Lower bounds from spin-reflection positivity for a C₁₂H₁₂ non-Kekulé diradical with one hexagon in the Pariser–Parr–Pople model

The molecule is C₁₂H₁₂, with the SMILES [CH2]C(=CC=C)c1ccccc1[CH2]. Its 12 carbons, numbered in that order, have one π orbital each, and the 12 bonds are 1–2–3–4–5, 6–7–…–12, 2–6 and 6–11. The Hamiltonian is H = −t Σ hᵢⱼ + U Σ nᵢ↑nᵢ↓ + Σ Vᵢⱼ(nᵢ − 1)(nⱼ − 1), where hᵢⱼ = Σσ (c†ᵢσ cⱼσ + h.c.) hops along a bond. Here t = 2.4 eV and U = 8 eV. The geometry is idealized as flat, with bonds of 1.4 Å, regular rings, radial bonds from the rings and 120° angles in the chains; 6–2–3–4, 1–2–6–7 and 2–3–4–5 are trans. The last sum has each pair of atoms once. At r Å apart, Vᵢⱼ is the screened form U/(2√(1 + 0.6117r²)) rounded to 0.01 eV, which at the shortest distances gives 2.70 eV at 1.40 Å, 1.87 eV at 2.42 Å and 1.66 eV at 2.80 Å.

E(M) is the lowest energy of this finite lattice model with 12 π electrons and Sᶻ = M, that is, with total spin at least M. We certify these energies and the spin gap.

Bounds are rounded outwards (lower ones down, upper ones up), unless marked ≈. Differences and percentages come from the printed numbers, and errors marked < are rounded up.

Atoms 1, 3, 5, 6, 8, 10 and 12 form one sublattice, against five in the other, and we start from half the difference, M = 1. Exchange particles and holes for the down spins, with a sign on one sublattice. A state becomes a 792×792 matrix W, indexed by the occupations a of seven up electrons and b of seven down holes. H acts as L(W) = TW + WT + D∘W, where T is the spinless hopping, ∘ multiplies entries, and D(a, b) = ½Σᵢⱼ Vᵢⱼ(aᵢ − bᵢ)(aⱼ − bⱼ) with Vᵢᵢ = 8 eV. Moving one electron from atom 1 to 2 costs D = 8 − 2.7 = 5.3 eV. The matrix V has no eigenvalue below 4.58 eV, so the cross term −a·Vb is minus a Gram matrix.

Replacing a Hermitian W by |W| can't raise that term and changes no other, so some lowest state has W₀ ⪰ 0 (Lieb). If W ≻ 0 and L(W) ⪰ eW, then E(1) tr(W₀W) = tr(W₀L(W)) ≥ e tr(W₀W). This matrix form of Barta's bound needs only 792×792 factorizations for 627,264 amplitudes. The Hückel levels are ±5.488, ±4.218, ±3.061, ±2.894, ±1.862 and 0 (twice) eV. W = 1 has L(W) = 2T, so the lowest seven give e ≈ 2×(−17.523) = −35.046 eV. The best determinant found gives −20.50697 eV and a converged Lanczos vector −22.35281 eV. Errors below are measured from the latter, as shares of the correlation energy between the two, 1.84584 eV.

The matrix exp(−βT) is a projected spin-density-wave state, and multiplying its entries by exp(−gD), a Jastrow factor, keeps it positive (β and g are in 1/eV). With tr W² = 1 and δ = 10⁻⁷ added to the diagonal, the largest e and the Rayleigh quotient bracket E(1) (a dash is below −100):

β | g = 0 | g = 0.02 | g = 0.05 | g = 0.07 | g = 0.1
0.2 | [−25.0, −17.7] | [−25.4, −17.1] | [−26.3, −15.8] | [−26.8, −14.9] | [−27.6, −13.5]
0.4 | [–, −20.4] | [−60, −20.7] | [−23.9, −20.6] | [−23.9, −20.2] | [−24.7, −19.3]
0.5 | [–, −20.4] | [−90, −21.0] | [−28.5, −21.3] | [−23.5, −21.1] | [−24.1, −20.5]
1 | [–, −19.9] | [–, −20.8] | [−56, −21.76] | [−43, −22.03] | [−37, −21.94]
2 | [–, −19.5] | [–, −20.5] | [−98, −21.57] | [−78, −21.91] | [−59, −21.93]
5 | [–, −19.5] | [–, −20.5] | [–, −21.52] | [–, −21.87] | [–, −21.91]

The best lower bound here, at β = 0.5 and g = 0.07, errs by 62%, and the best upper bound, at β = 1 and g = 0.07, by 17%. The latter state's own lower bound is worse than that of W = 1. Lanczos vectors grown from W = 1 needn't be positive, so δ is tuned for their lower bounds.

steps | least eigenvalue of W | δ | E(1) ≥ | error | E(1) ≤ | error
4 | −0.04 | 0.1 | −28.08 | 310% | −17.619 | 256%
8 | −0.02 | 0.1 | −24.70 | 127% | −21.526 | 45%
12 | −0.009 | 0.3 | −29.09 | 365% | −22.276 | 4.2%
16 | −0.006 | 0.1 | −29.36 | 380% | −22.3486 | 0.23%
24 | −3×10⁻⁵ | 3×10⁻⁴ | −23.42 | 58% | −22.35279 | 0.0011%
32 | −5×10⁻⁶ | 3×10⁻⁵ | −22.53 | 9.6% | −22.35281 | <0.0006%

After 94 Lanczos steps, W's eigenvalues begin 0.888, 0.201, 0.184, 0.162 and 0.137, and 15 of the 792 are below 10⁻⁷. With δ = 10⁻⁹ it proves −22.35283 ≤ E(1) ≤ −22.35281 eV, in 8.3 s. Other sectors go the same way.

M | size of W | free electrons | E(M) ≥ | E(M) ≤ | E(M) − E(M − 1)
0 | 924 | −35.046 | −22.3529 | −22.3528 | –
1 | 792 | −35.046 | −22.3529 | −22.3528 | [−0.0001, 0.0001]
2 | 495 | −31.322 | −19.7947 | −19.7946 | [2.5581, 2.5583]
3 | 220 | −25.534 | −16.1502 | −16.1501 | [3.6444, 3.6446]
4 | 66 | −19.412 | −11.9961 | −11.9960 | [4.1540, 4.1542]
5 | 12 | −10.976 | −6.8105 | −6.8104 | [5.1855, 5.1857]
6 | 1 | 0.000 | 0.0000 | 0.0000 | [6.8104, 6.8105]

So E(1) belongs to a triplet, no state lies more than 0.0001 eV below it, and the lowest state of higher spin is 2.5581 to 2.5583 eV above it, against 3.724 eV for free electrons.